A lower bound worked in full for ClBO with O–B–Cl at 105°, (4e, 4o)

The model geometry is linear, with these bond lengths in Å: B–O 1.20; B–Cl 1.69. From there the angle O–B–Cl is set to 105°. H is the Coulomb Hamiltonian of 4 electrons in the 4 natural orbitals of a ¹A′ CASSCF/cc-pVDZ solution, with 13 inner orbitals (11 a′, 2 a″) kept full.

Orbitals (Cs labels; main atomic weights):
1 (a″): π(B–O); O 2p 78%, B 2p 20%
2 (a′): in-plane π(B–O); O 2p 63%, B 2p 21%
3 (a′): in-plane π*(B–O); B 2p 42%, O 2p 33%
4 (a″): π*(B–O); B 2p 66%, O 2p 20%, non-valence 11%

With E_pq = Σ_σ a†_pσ a_qσ, and leaving out the constant energy of the nuclei and inner orbitals, H = Σ h_pq E_pq + ½ Σ (pq|rs)(E_pq E_rs − δ_qr E_ps). The integrals below, rounded to whole millihartrees (mEh), define this finite model, whose lower bounds say nothing about the continuum. Those not related to them by permutation symmetry are zero.
h₁₁ = −2256, h₂₂ = −2126, h₃₃ = −1684, h₄₄ = −1483, h₁₄ = −400, h₂₃ = −438
(11|11) = 648, (22|22) = 560, (33|33) = 541, (44|44) = 535, (11|22) = 543, (11|33) = 496, (11|44) = 551, (22|33) = 526, (22|44) = 493, (33|44) = 486
(12|12) = 27, (13|13) = 18, (14|14) = 158, (23|23) = 185, (24|24) = 24, (34|34) = 30
(11|14) = 170, (11|23) = 157, (12|13) = 11, (12|24) = 3, (12|34) = 22, (13|24) = 18, (13|34) = 2, (14|22) = 111, (14|23) = 133, (14|33) = 78, (14|44) = 94, (22|23) = 122, (23|33) = 59, (23|44) = 78, (24|34) = −8

Enclose its lowest singlet energy E by a trial state and a certificate short enough to check.

Energy bounds are rounded outwards (lower ones down, upper ones up), and floors on eigenvalues and the certificate's constant are rounded down. Gaps come from the printed energies.

The determinant Φ with occupations |2200⟩ has E₀ = 2h₁₁ + 2h₂₂ + (11|11) + (22|22) + 4(11|22) − 2(12|12) = −5438. These orthogonal functions have its spin:
E₃₂E₄₁Φ, with squared norm 4 and coupling to Φ −2(13|24) + 4(14|23) = 496
E₃₂²Φ/2, with coupling to Φ (23|23) = 185, lies −2h₂₂ + 2h₃₃ − (22|22) + (33|33) − 4(11|22) + 4(11|33) + 2(12|12) − 2(13|13) = 695 above it
E₄₁²Φ/2, with coupling to Φ (14|14) = 158
E₃₁²E₄₂²Φ/4, with coupling to Φ 0
On Φ and these, H − E₀ has the lower triangle [0; 496, 5110; 185, 488, 695; 158, 488, 0, 1239; 0, 496, 158, 185, 2064]. The coefficients 1, −0.07, −0.2, −0.1, 0.04 give E ≤ −5438 − 92.7982/1.0712 ≤ −5524.63. Full CI, which is numerically exact, gives E ≤ −5528.895, so the correlation energy E₀ − E is 90.895 mEh.

On 4 electrons, H is a sum over pairs of K = (h + h′)/3 + v, where h and h′ act on the pair's two electrons and v is their repulsion. A singlet has on average 3 singlet and 3 triplet pairs. Each costs at least K's lowest eigenvalue for its spin (the D condition). The normalized pair 11 has 2×(−2256)/3 + 648 = −856.0, and 12 has (−2256 − 2126)/3 + 543 ± 27. Here are K's blocks, as rounded lower triangles, each with a floor on its eigenvalues that was proved by exact elimination.
Singlet 11, 14, 22, 23, 33, 44: [−856.0; 51.9, −537.3; 27.0, 4.2, −857.3; 15.6, 40.0, −33.9, −559.0; 18.0, 2.8, 185.0, −123.0, −581.7; 158.0, −55.6, 24.0, −11.3, 30.0, −453.7] ≥ −955.9
Singlet 12, 13, 24, 34: [−890.7; 22.0, −799.3; −19.3, 155.0, −686.0; 151.0, −53.3, −76.0, −539.7] ≥ −962.6
Triplet 12, 13, 24, 34: [−944.7; 0, −835.3; 25.3, −111.0, −734.0; −115.0, 57.3, −60.0, −599.7] ≥ −983.7
Triplet 14, 23: [−853.3; 4.0, −929.0] ≥ −929.3
So E ≥ −3×962.6 − 3×983.7 = −5838.9, a gap of 341% of the correlation energy.

Holes give the Q condition. The full shell has the Fock elements F₁₁ = −2256 + 648 + 2×543 − 27 + 2×496 − 18 + 2×551 − 158 = 1369, F₂₂ = −2126 + 560 + 2×543 − 27 + 2×526 − 185 + 2×493 − 24 = 1322, F₃₃ = −1684 + 541 + 2×496 − 18 + 2×526 − 185 + 2×486 − 30 = 1640, F₄₄ = −1483 + 535 + 2×551 − 158 + 2×493 − 24 + 2×486 − 30 = 1900, F₁₄ = 237 and F₂₃ = 210, and the energy tr(h + F) = −1318. Its 4 holes have −F for h and the same repulsion, and form 3 singlet and 3 triplet pairs.
Singlet 11, 14, 22, 23, 33, 44: [−264.7; 128.7, −380.7; 27.0, 4.2, −321.3; 15.6, 40.0, 73.5, −276.3; 18.0, 2.8, 185.0, −15.6, −552.3; 158.0, 21.2, 24.0, −11.3, 30.0, −731.7] ≥ −783.6
Singlet 12, 13, 24, 34: [−327.0; 98.0, −489.0; 35.0, 155.0, −557.0; 151.0, 1.0, 0, −664.0] ≥ −728.6
Triplet 12, 13, 24, 34: [−381.0; 76.0, −525.0; −29.0, −111.0, −605.0; −115.0, 3.0, 16.0, −724.0] ≥ −764.9
Triplet 14, 23: [−696.7; 4.0, −646.3] ≥ −697.1
So E ≥ −1318 − 3×783.6 − 3×764.9 = −5963.5, a gap of 478%.

Subtracting squares first does better. Let γ_pq = ⟨E_pq⟩ and Γ_pq,rs = Σ_στ ⟨a†_pσ a†_qτ a_sτ a_rσ⟩ = Γ_qp,sr = Γ_rs,pq in a real state, so that ⟨H⟩ = Σ h_pq γ_pq + ½ Σ (pr|qs) Γ_pq,rs. ‖B‖² is ⟨B†B⟩ summed over any spin components, and P†_pq = a†_p↑a†_q↓ + a†_q↑a†_p↓ (one term if p = q).
s₁ = ‖E₂₃ + 0.62E₁₄ + 0.32E₃₂ + 0.24E₄₁‖² = 0.0576γ₁₁ + 0.1024γ₂₂ + γ₃₃ + 0.3844γ₄₄ + 0.442Γ₁₄,₄₁ + 1.1024Γ₂₃,₃₂ + 0.2976Γ₁₁,₄₄ + 0.8768Γ₁₂,₄₃ + 1.3936Γ₁₃,₄₂ + 0.64Γ₂₂,₃₃
s₂ = ‖P†₂₂ + 0.24P†₃₃ + 0.21P†₁₁ + 0.08P†₄₄‖² = 1.1081 − 0.0441γ₁₁ − γ₂₂ − 0.0576γ₃₃ − 0.0064γ₄₄ + 0.02205Γ₁₁,₁₁ + 0.5Γ₂₂,₂₂ + 0.0288Γ₃₃,₃₃ + 0.0032Γ₄₄,₄₄ + 0.21Γ₁₁,₂₂ + 0.0504Γ₁₁,₃₃ + 0.0168Γ₁₁,₄₄ + 0.24Γ₂₂,₃₃ + 0.08Γ₂₂,₄₄ + 0.0192Γ₃₃,₄₄
s₃ = ‖E₁₄ − 0.22E₃₃ + 0.16E₃₂ + 0.13E₄₁‖² = 0.0169γ₁₁ + 0.0256γ₂₂ + 0.0484γ₃₃ + γ₄₄ − 0.0704γ₂₃ + 1.0169Γ₁₄,₄₁ + 0.0256Γ₂₃,₃₂ + 0.0484Γ₃₃,₃₃ + 0.26Γ₁₁,₄₄ + 0.32Γ₁₂,₄₃ + 0.0416Γ₁₃,₄₂ − 0.4972Γ₁₃,₄₃ − 0.0704Γ₂₃,₃₃
s₄ = ‖P†₁₂ + 0.58P†₁₃ + 0.13P†₃₄‖² = 2.7066 − 1.3364γ₁₁ − γ₂₂ − 0.3533γ₃₃ − 0.0169γ₄₄ − 0.1508γ₁₄ − 1.16γ₂₃ + Γ₁₂,₁₂ + Γ₁₂,₂₁ + 0.3364Γ₁₃,₁₃ + 0.3364Γ₁₃,₃₁ + 0.0169Γ₃₄,₃₄ + 0.0169Γ₃₄,₄₃ + 1.16Γ₁₂,₁₃ + 1.16Γ₁₂,₃₁ + 0.26Γ₁₂,₃₄ + 0.26Γ₁₂,₄₃ + 0.1508Γ₁₃,₃₄ + 0.1508Γ₁₃,₄₃
s₅ = ‖P†₁₁ + 0.25P†₁₄ + 0.1P†₄₄ + 0.06P†₂₃‖² = 1.1422 − 1.0625γ₁₁ − 0.0036γ₂₂ − 0.0036γ₃₃ − 0.0725γ₄₄ − 0.55γ₁₄ + 0.5Γ₁₁,₁₁ + 0.0625Γ₁₄,₁₄ + 0.0625Γ₁₄,₄₁ + 0.0036Γ₂₃,₂₃ + 0.0036Γ₂₃,₃₂ + 0.005Γ₄₄,₄₄ + 0.5Γ₁₁,₁₄ + 0.12Γ₁₁,₂₃ + 0.1Γ₁₁,₄₄ + 0.03Γ₁₄,₂₃ + 0.03Γ₁₄,₃₂ + 0.05Γ₁₄,₄₄ + 0.012Γ₂₃,₄₄
s₆ = ‖P†₁₃ − 0.55P†₁₂ − 0.19P†₃₄‖² = 2.6772 − 1.3025γ₁₁ − 0.3025γ₂₂ − 1.0361γ₃₃ − 0.0361γ₄₄ + 0.38γ₁₄ + 1.1γ₂₃ + 0.3025Γ₁₂,₁₂ + 0.3025Γ₁₂,₂₁ + Γ₁₃,₁₃ + Γ₁₃,₃₁ + 0.0361Γ₃₄,₃₄ + 0.0361Γ₃₄,₄₃ − 1.1Γ₁₂,₁₃ − 1.1Γ₁₂,₃₁ + 0.209Γ₁₂,₃₄ + 0.209Γ₁₂,₄₃ − 0.38Γ₁₃,₃₄ − 0.38Γ₁₃,₄₃
s₇ = ‖E₁₃ − 0.37E₁₂‖² = 0.1369γ₂₂ + γ₃₃ − 0.74γ₂₃ + 0.1369Γ₁₂,₂₁ + Γ₁₃,₃₁ − 0.74Γ₁₂,₃₁
s₈ = ‖E₂₄ − 0.96E₂₁ − 0.71E₃₄‖² = 0.9216γ₁₁ + 1.5041γ₄₄ − 1.92γ₁₄ + 0.9216Γ₁₂,₂₁ + Γ₂₄,₄₂ + 0.5041Γ₃₄,₄₃ − 1.92Γ₁₂,₂₄ + 1.3632Γ₁₃,₂₄ − 1.42Γ₂₄,₄₃
s₉ = ‖E₂₄ + 0.87E₃₄ + 0.4E₂₁‖² = 0.16γ₁₁ + 1.7569γ₄₄ + 0.8γ₁₄ + 0.16Γ₁₂,₂₁ + Γ₂₄,₄₂ + 0.7569Γ₃₄,₄₃ + 0.8Γ₁₂,₂₄ + 0.696Γ₁₃,₂₄ + 1.74Γ₂₄,₄₃
s₁₀ = ‖P†₁₁ − 0.22P†₂₂ + 0.13P†₄₄‖² = 1.0653 − γ₁₁ − 0.0484γ₂₂ − 0.0169γ₄₄ + 0.5Γ₁₁,₁₁ + 0.0242Γ₂₂,₂₂ + 0.00845Γ₄₄,₄₄ − 0.22Γ₁₁,₂₂ + 0.13Γ₁₁,₄₄ − 0.0286Γ₂₂,₄₄

In ⟨H⟩ − 199s₁ − 141s₂ − 175s₃ − 66s₄ − 220s₅ − 17s₆ − 48.1s₇ − 11.4s₈ − 46.1s₉ − 27.8s₁₀, these coefficients change:
constant: −1.1081×141 − 2.7066×66 − 1.1422×220 − 2.6772×17 − 1.0653×27.8 ≥ −661.29
γ₁₁: −2256 − 0.0576×199 + 0.0441×141 − 0.0169×175 + 1.3364×66 + 1.0625×220 + 1.3025×17 − 0.9216×11.4 − 0.16×46.1 + 27.8 ≈ −1910.19
γ₂₂: −2126 − 0.1024×199 + 141 − 0.0256×175 + 66 + 0.0036×220 + 0.3025×17 − 0.1369×48.1 + 0.0484×27.8 ≈ −1943.16
γ₃₃: −1684 − 199 + 0.0576×141 − 0.0484×175 + 0.3533×66 + 0.0036×220 + 1.0361×17 − 48.1 ≈ −1889.72
γ₄₄: −1483 − 0.3844×199 + 0.0064×141 − 175 + 0.0169×66 + 0.0725×220 + 0.0361×17 − 1.5041×11.4 − 1.7569×46.1 + 0.0169×27.8 ≈ −1813.58
γ₁₄: −800 + 0.1508×66 + 0.55×220 − 0.38×17 + 1.92×11.4 − 0.8×46.1 ≈ −690.5
γ₂₃: −876 + 0.0704×175 + 1.16×66 − 1.1×17 + 0.74×48.1 ≈ −770.23
Γ₁₁,₁₁: 324 − 0.02205×141 − 0.5×220 − 0.5×27.8 ≈ 196.99
Γ₁₂,₁₂: 543 − 66 − 0.3025×17 ≈ 471.86
Γ₁₂,₂₁: 27 − 66 − 0.3025×17 − 0.1369×48.1 − 0.9216×11.4 − 0.16×46.1 ≈ −68.61
Γ₁₃,₁₃: 496 − 0.3364×66 − 17 ≈ 456.8
Γ₁₃,₃₁: 18 − 0.3364×66 − 17 − 48.1 ≈ −69.3
Γ₁₄,₁₄: 551 − 0.0625×220 = 537.25
Γ₁₄,₄₁: 158 − 0.442×199 − 1.0169×175 − 0.0625×220 ≈ −121.67
Γ₂₂,₂₂: 280 − 0.5×141 − 0.0242×27.8 ≈ 208.83
Γ₂₃,₂₃: 526 − 0.0036×220 ≈ 525.21
Γ₂₃,₃₂: 185 − 1.1024×199 − 0.0256×175 − 0.0036×220 ≈ −39.65
Γ₂₄,₄₂: 24 − 11.4 − 46.1 = −33.5
Γ₃₃,₃₃: 270.5 − 0.0288×141 − 0.0484×175 ≈ 257.97
Γ₃₄,₃₄: 486 − 0.0169×66 − 0.0361×17 ≈ 484.27
Γ₃₄,₄₃: 30 − 0.0169×66 − 0.0361×17 − 0.5041×11.4 − 0.7569×46.1 ≈ −12.37
Γ₄₄,₄₄: 267.5 − 0.0032×141 − 0.005×220 − 0.00845×27.8 ≈ 265.71
Γ₁₁,₁₄: 340 − 0.5×220 = 230
Γ₁₁,₂₂: 27 − 0.21×141 + 0.22×27.8 ≈ 3.51
Γ₁₁,₂₃: 22 − 0.12×220 = −4.4
Γ₁₁,₃₃: 18 − 0.0504×141 ≈ 10.89
Γ₁₁,₄₄: 158 − 0.2976×199 − 0.0168×141 − 0.26×175 − 0.1×220 − 0.13×27.8 ≈ 25.29
Γ₁₂,₁₃: 314 − 1.16×66 + 1.1×17 = 256.14
Γ₁₂,₂₄: 6 + 1.92×11.4 − 0.8×46.1 ≈ −8.99
Γ₁₂,₃₁: 22 − 1.16×66 + 1.1×17 + 0.74×48.1 ≈ −0.27
Γ₁₂,₃₄: 36 − 0.26×66 − 0.209×17 ≈ 15.29
Γ₁₂,₄₃: 266 − 0.8768×199 − 0.32×175 − 0.26×66 − 0.209×17 ≈ 14.8
Γ₁₃,₂₄: 44 − 1.3632×11.4 − 0.696×46.1 ≈ −3.63
Γ₁₃,₃₄: 4 − 0.1508×66 + 0.38×17 ≈ 0.51
Γ₁₃,₄₂: 266 − 1.3936×199 − 0.0416×175 ≈ −18.61
Γ₁₃,₄₃: 156 + 0.4972×175 − 0.1508×66 + 0.38×17 ≈ 239.52
Γ₁₄,₂₃: 44 − 0.03×220 = 37.4
Γ₁₄,₃₂: 36 − 0.03×220 = 29.4
Γ₁₄,₄₄: 188 − 0.05×220 = 177
Γ₂₂,₃₃: 185 − 0.64×199 − 0.24×141 = 23.8
Γ₂₂,₄₄: 24 − 0.08×141 + 0.0286×27.8 ≈ 13.52
Γ₂₃,₃₃: 118 + 0.0704×175 = 130.32
Γ₂₃,₄₄: −16 − 0.012×220 = −18.64
Γ₂₄,₄₃: −16 + 1.42×11.4 − 1.74×46.1 ≈ −80.03
Γ₃₃,₄₄: 30 − 0.0192×141 ≈ 27.29
Sharing each, unrounded, among its equal moments gives new integrals, and a new K.
Singlet 11, 14, 22, 23, 33, 44: [−879.48; −0.12, −825.67; 3.51, 4.24, −877.79; −3.11, 33.40, −9.01, −792.07; 10.89, 2.83, 23.80, −89.39, −743.88; 25.29, −37.59, 13.52, −13.18, 27.29, −677.63] ≥ −883.45
Singlet 12, 13, 24, 34: [−881.20; −0.43, −879.14; −8.58, −11.12, −792.75; 15.05, 4.93, −90.38, −762.53] ≥ −883.41
Triplet 12, 13, 24, 34: [−743.98; −0.17, −740.54; −0.41, 7.49, −725.75; 0.24, −4.42, −10.36, −737.80] ≥ −744.00
Triplet 14, 23: [−582.34; 4.00, −712.77] ≥ −712.90
So E ≥ −661.29 − 3×883.45 − 3×744.00 = −5543.64, a gap of 16%, and with the short trial state −5543.64 ≤ E ≤ −5524.63.

What each square buys, with the weights optimized afresh each time:
square | E ≥ with those up to it | E ≥ with all but it
s₁ | −5684.8 | −5778
s₂ | −5636.8 | −5594.7
s₃ | −5628.6 | −5591.3
s₄ | −5607.6 | −5618.6
s₅ | −5583.0 | −5599.3
s₆ | −5568.6 | −5554.4
s₇ | −5565.0 | −5561.4
s₈ | −5558.7 | −5559.2
s₉ | −5547.0 | −5558.7
s₁₀ | −5543.3 | −5547.0

A semidefinite program over all squares of aa, a†a† and a†a (DQG) certifies −5532.24 (a gap of 3.7%, in 0.06 s). Adding T1 and T2′, the sums of two squares of cubic operators whose three-electron terms cancel, gives −5529.385 (a gap of 0.54%, in 0.2 s).